Bounds on the spin states of ions of spin 1 and 3/2 joined by a ligand at 150°

The cluster has seven orbitals and nine electrons, with model parameters in eV:
- ion A: orbitals d₁ and d₂ at ε = −4.4; U = 4, J = 0.8
- ligand L: orbitals x and y at ε = −6; U = 3, J = 0.6
- ion B: orbitals d₁, d₂ and d₃ at ε = −6.8; U = 4, J = 0.8
Each atom has Σ εᵢnᵢ + U Σ nᵢ↑nᵢ↓, plus Kanamori's (U − 5J/2)nᵢnⱼ − 2J Sᵢ·Sⱼ + J(c†ᵢ↑c†ᵢ↓cⱼ↓cⱼ↑ + h.c.) for each pair of its orbitals. The hopping −t Σσ (c†ᵢσ cⱼσ + h.c.) has t = 0.97 for A(d₁)–L(x); t = −0.97 for B(d₁)–L(x); t = 0.26 for A(d₁)–L(y) and B(d₁)–L(y).

E(S) is this finite model's lowest energy with total spin S, measured from −34.8 eV, the rounded minimum without hopping. Which spin is lowest, and how much of the Hilbert space does a proof need?

Bounds are rounded outwards (lower ones down, upper ones up, after a tiny safety margin that can shift even round values). Unless stated otherwise, differences and percentages come from the printed numbers.

Write n(s) for an atom with n electrons and spin s. The atomic multiplets used below are
- A: 1(1/2) at −4.4; 2(1) at −7.2; 2(0) at −5.6; 3(1/2) at −5.2
- L: 2(1) at −10.8; 2(0) at −9.6 and −8.4; 3(1/2) at −12; 4(0) at −12
- B: 2(1) at −12; 3(3/2) at −15.6; 3(1/2) at −13.2; 4(1) at −13.6; 4(0) at −12

Sort the states of spin S into classes by the multiplet on each atom. If a state's parts have lengths xₖ, then ⟨H⟩ ≥ Σ fₖxₖ² − 2Σ τₖₗxₖxₗ, where fₖ is class k's atomic energy and τₖₗ, for l < k, is the norm of the hopping between two classes. So this comparison matrix's lowest eigenvalue bounds E(S) from below. H also conserves the parity of the electron count in each of {A(d₁), L(x), L(y), B(d₁)}, A(d₂), B(d₂) and B(d₃), so each parity sector can have its own matrix, and E(S) is at least the least of their bounds. Numerically a lowest state lies in (even, odd, odd, odd) for S = 1/2, 3/2 and 5/2. There the matrix has 19 classes for S = 1/2, 14 classes for S = 3/2 and four classes for S = 5/2, of which the table lists the main ones.

class | A L B | f | τ to earlier rows, S = 1/2 | τ to earlier rows, S = 3/2 | τ to earlier rows, S = 5/2 | x² at the bound, S = 1/2 | true weight
1 | 2(1) 4(0) 3(3/2) | 0 | – | – | – | 0.573 | 0.710
2 | 2(0) 4(0) 3(3/2) | 1.6 | no such state | – | no such state | – | –
3 | 2(1) 3(1/2) 4(1) | 2 | 1.00 to 1 | 1.00 to 1 | 1.00 to 1 | 0.198 | 0.135
4 | 3(1/2) 3(1/2) 3(3/2) | 2 | 1.00 to 1 | 1.00 to 1, 1.00 to 2 | 1.00 to 1 | 0.125 | 0.131
5 | 2(1) 4(0) 3(1/2) | 2.4 | 1.00 to 3 | 1.00 to 3 | no such state | 0.031 | 0.0001
6 | 2(0) 3(1/2) 4(1) | 3.6 | – | 1.00 to 2 | no such state | 0.005 | 0.0009
7 | 2(1) 3(1/2) 4(0) | 3.6 | 1.00 to 5 | 1.00 to 5 | no such state | 0.002 | <10⁻⁵
8 | 2(0) 4(0) 3(1/2) | 4 | 1.00 to 6 | no such state | no such state | 0.001 | 0.00009
9 | 3(1/2) 3(1/2) 3(1/2) | 4.4 | 1.00 to 5, 1.00 to 8 | 1.00 to 5 | no such state | 0.012 | 0.0008
10 | 1(1/2) 4(0) 4(1) | 4.8 | 1.23 to 3, 0.710 to 6 | 1.23 to 3, 0.710 to 6 | no such state | 0.010 | 0.005
11 | 3(1/2) 2(1) 4(1) | 5.2 | 1.00 to 3, 0.580 to 4, 0.870 to 6, 1.00 to 9 | 1.00 to 3, 1.00 to 4, 0.870 to 6, 0.820 to 9 | 1.00 to 3, 1.00 to 4 | 0.017 | 0.001
12 | 3(1/2) 4(0) 2(1) | 5.6 | 1.16 to 4, 0.820 to 9 | 1.16 to 4, 0.820 to 9 | no such state | 0.006 | 0.004
13 | 3(1/2) 2(0) 4(1) | 6.4 | 0.870 to 3, 0.820 to 4, 0.502 to 6, 0.580 to 9 | 0.870 to 3, 0.820 to 4, 0.502 to 6, 0.580 to 9 | no such state | 0.011 | 0.008
14 | 3(1/2) 2(0) 4(1) | 7.6 | 0.870 to 3, 0.820 to 4, 0.502 to 6, 0.580 to 9 | 0.870 to 3, 0.820 to 4, 0.502 to 6, 0.580 to 9 | no such state | 0.008 | 0.004
the rest | … | … | … | … | … | 0.001 | <0.0001

With their entries unrounded, the whole matrices' lowest eigenvalues are at least −1.060, −1.171 and −0.814. Next, keep all states below a cut in f. Alone they give an upper bound. Keeping their coupling to the rest, whose own block is replaced by floors from its comparison matrix, gives a lower bound. For S = 1/2 the cuts keep 1, 22, 158 and 356 of 490 states. The last row is a verified diagonalization, and the others took 1.3 s in all.

method | E(1/2) | E(3/2) | E(5/2)
classes by charge alone | ≥ −1.649 | ≥ −1.646 | ≥ −0.847
classes by multiplet | ≥ −1.338 | ≥ −1.472 | ≥ −0.847
classes by multiplet and parity | ≥ −1.060 | ≥ −1.171 | ≥ −0.814
cut at 1 eV | [−1.060, 0.001] | [−1.171, 0.001] | [−0.814, 0.001]
cut at 3 eV | [−1.060, −0.736] | [−0.973, −0.736] | [−0.758, −0.736]
cut at 6 eV | [−0.866, −0.782] | [−0.830, −0.773] | [−0.758, −0.757]
cut at 10 eV | [−0.866, −0.865] | [−0.830, −0.829] | [−0.758, −0.757]
all states | [−0.8660, −0.8659] | [−0.8296, −0.8295] | [−0.7572, −0.7571]

For S = 1/2 the multiplet bound in the sector shown misses the last row's upper end by 0.1941 eV, or 22% of |E(1/2)|, which measures the gain from hopping. Making the true state's couplings between classes all negative accounts for 0.1% of the unrounded slack; that part is interference around loops of classes. The ground state is a doublet, and the quartet is 36.3 to 36.5 meV higher. Given its upper bound, the rows down to the cut at 6 eV already exclude the other spins shown. Comparing the bounds by multiplet and parity with each other would wrongly favour S = 3/2. Successive intervals from S = 1/2 are in the ratio 1 : 1.99, where a Heisenberg coupling gives 1 : 5/3 and pure double exchange gives equal ones.

With every hopping scaled, the bound by multiplet and parity and a numerical eigenvector give these brackets.

factor | E(1/2) | E(3/2) | E(5/2) | width/|E(1/2)|
0.25 | [−0.0633, −0.0622] | [−0.0642, −0.0618] | [−0.06186, −0.06133] | 1.8%
0.5 | [−0.257, −0.240] | [−0.270, −0.235] | [−0.2354, −0.2287] | 7.1%
1.5 | [−2.384, −1.742] | [−2.560, −1.655] | [−1.567, −1.413] | 37%
2 | [−4.059, −2.781] | [−4.158, −2.664] | [−2.410, −2.130] | 46%